The first gap of the optical superlattice −1.5 cos 4x − 2 cos 10x

An atom on the infinite line has H = −d²/dx² + V with V = −1.5 cos 4x − 2 cos 10x, of period π, in recoil units. Bound the gap between bands 1 and 2.

Bounds are rounded outwards (lower ones down, upper ones up). Percentages, and bounds on the gap for this V, come from the printed numbers.

V is even, so by Floquet theory gap n lies between the levels aₙ and bₙ that grow out of cos nx and sin nx. Here they are a₁ and b₁, of antiperiod π. Adding the amplitudes gives V ≥ v = −3.5.

a₁ is the lowest level among cos x, cos 3x, cos 5x, …, where
V cos x = −0.75 cos 3x − 0.75 cos 5x − cos 9x − cos 11x
V cos 3x = −0.75 cos x − 1.75 cos 7x − cos 13x
V cos 5x = −0.75 cos x − cos 5x − 0.75 cos 9x − cos 15x
V cos 7x = −1.75 cos 3x − 0.75 cos 11x − cos 17x
V cos 9x = −cos x − 0.75 cos 5x − 0.75 cos 13x − cos 19x
Twice the mean of f(H − E)g, for f and g up to cos 9x, is the matrix

  [1 − E, −0.75, −0.75, 0, −1]
  [−0.75, 9 − E, 0, −1.75, 0]
  [−0.75, 0, 24 − E, 0, −0.75]
  [0, −1.75, 0, 49 − E, 0]
  [−1, 0, −0.75, 0, 81 − E]

At E = 0.893 its pivots in Gaussian elimination (exact in sign) are 0.107, 2.85, 8.15, 45.8 and −2.39. As one is negative, min–max gives a₁ < 0.893. On the omitted waves H − E ≥ q² + v − E, where q ≥ 11 is the wave number. So the Schur complement is at least the matrix minus Σ uuᵀ/(q² + v − E), with u each wave's column of couplings. For the lower bound take E = 0.884:

omitted | u | denominator
cos 11x | (−1, 0, 0, −0.75, 0) | 121 − 3.5 − 0.884 = 116.616
cos 13x | (0, −1, 0, 0, −0.75) | 169 − 3.5 − 0.884 = 164.616
cos 15x | (0, 0, −1, 0, 0) | 225 − 3.5 − 0.884 = 220.616
cos 17x | (0, 0, 0, −1, 0) | 289 − 3.5 − 0.884 = 284.616
cos 19x | (0, 0, 0, 0, −1) | 361 − 3.5 − 0.884 = 356.616

The entries that change are
(1, 1): 0.116 − 1/116.616 ≈ 0.1074248
(1, 4): 0 − 0.75/116.616 ≈ −0.0064314
(2, 2): 8.116 − 1/164.616 ≈ 8.1099253
(2, 5): 0 − 0.75/164.616 ≈ −0.0045561
(3, 3): 23.116 − 1/220.616 ≈ 23.1114672
(4, 4): 48.116 − 0.5625/116.616 − 1/284.616 ≈ 48.1076630
(5, 5): 80.116 − 0.5625/164.616 − 1/356.616 ≈ 80.1097788

The pivots become 0.107, 2.87, 8.33, 45.7 and 0.127. As none is negative, a₁ ≥ 0.884.

b₁ is the lowest level among sin x, sin 3x, sin 5x, …, where
V sin x = 0.75 sin 3x − 0.75 sin 5x + sin 9x − sin 11x
V sin 3x = 0.75 sin x + 0.25 sin 7x − sin 13x
V sin 5x = −0.75 sin x + sin 5x − 0.75 sin 9x − sin 15x
V sin 7x = 0.25 sin 3x − 0.75 sin 11x − sin 17x
V sin 9x = sin x − 0.75 sin 5x − 0.75 sin 13x − sin 19x
Up to sin 9x the matrix is

  [1 − E, 0.75, −0.75, 0, 1]
  [0.75, 9 − E, 0, 0.25, 0]
  [−0.75, 0, 26 − E, 0, −0.75]
  [0, 0.25, 0, 49 − E, 0]
  [1, 0, −0.75, 0, 81 − E]

At E = 0.897 its pivots are 0.103, 2.64, 8.35, 48.0 and −5.54. As one is negative, b₁ < 0.897. For the lower bound take E = 0.887:

omitted | u | denominator
sin 11x | (−1, 0, 0, −0.75, 0) | 121 − 3.5 − 0.887 = 116.613
sin 13x | (0, −1, 0, 0, −0.75) | 169 − 3.5 − 0.887 = 164.613
sin 15x | (0, 0, −1, 0, 0) | 225 − 3.5 − 0.887 = 220.613
sin 17x | (0, 0, 0, −1, 0) | 289 − 3.5 − 0.887 = 284.613
sin 19x | (0, 0, 0, 0, −1) | 361 − 3.5 − 0.887 = 356.613

The entries that change are
(1, 1): 0.113 − 1/116.613 ≈ 0.104425
(1, 4): 0 − 0.75/116.613 ≈ −0.006432
(2, 2): 8.113 − 1/164.613 ≈ 8.106925
(2, 5): 0 − 0.75/164.613 ≈ −0.004556
(3, 3): 25.113 − 1/220.613 ≈ 25.108467
(4, 4): 48.113 − 0.5625/116.613 − 1/284.613 ≈ 48.104663
(5, 5): 80.113 − 0.5625/164.613 − 1/356.613 ≈ 80.106779

The pivots become 0.104, 2.72, 9.06, 48.0 and 4.28. As none is negative, b₁ ≥ 0.887.

So −0.006 ≤ b₁ − a₁ ≤ 0.013, which leaves even its sign open. With other numbers of waves in each sector:

waves | a₁ | b₁ | uncertainty/gap | time
1 | [0.83, 1.01] | [0.83, 1.01] | 9872% | 3 ms
2 | [0.881, 0.931] | [0.881, 0.931] | 2742% | 3 ms
3 | [0.883, 0.907] | [0.887, 0.909] | 1261% | 3 ms
4 | [0.883, 0.906] | [0.887, 0.909] | 1234% | 3 ms
5 | [0.8840, 0.8927] | [0.8876, 0.8963] | 477% | 3 ms
6 | [0.884267, 0.884339] | [0.887913, 0.887983] | 3.9% | 3 ms
7 | [0.8842684, 0.8842761] | [0.8879151, 0.8879216] | 0.39% | 3 ms
8 | [0.88426856, 0.88426925] | [0.88791529, 0.88791587] | 0.035% | 3 ms
9 | [0.88426856, 0.88426920] | [0.88791529, 0.88791587] | 0.033% | 2 ms
10 | [0.88426857, 0.88426874] | [0.88791529, 0.88791546] | 0.0093% | 2 ms
11 | [0.88426857, 0.88426858] | [0.88791530, 0.88791531] | 0.00055% | 3 ms

The gap therefore lies in [0.00364672, 0.00364674]. Against b₁ ≈ 0.887915, the upper bound from five waves, 0.896236, is 0.008321 too high and the lower one, 0.887668, is 0.000247 too low. Using the smallest denominator throughout would leave it 0.000277 too low. Aronszajn's projection of V − v on the same waves leaves it 0.000209 too low.

A band's Wannier function is centred on x = 0 if its two edges have the same parity, and on π/2 otherwise (Kohn, Zak). Certified with up to 24 waves, and rounded outwards:

band | bottom | top | centre
1 | a₀ ≥ −0.0902 | a₁ ≤ 0.8843 | 0
2 | b₁ ≥ 0.8879 | a₂ ≤ 3.2091 | π/2
3 | b₂ ≥ 4.7080 | a₃ ≤ 8.9872 | π/2

Changing one amplitude:

amplitude of cos 10x | a₁ − b₁
2 | [0.00364, 0.00365]
0 | 0, as the period shortens
−1 | [−0.00183, −0.00182]
−2 | [−0.00365, −0.00364]
−4 | [−0.00731, −0.00730]
−6 | [−0.0110, −0.0109]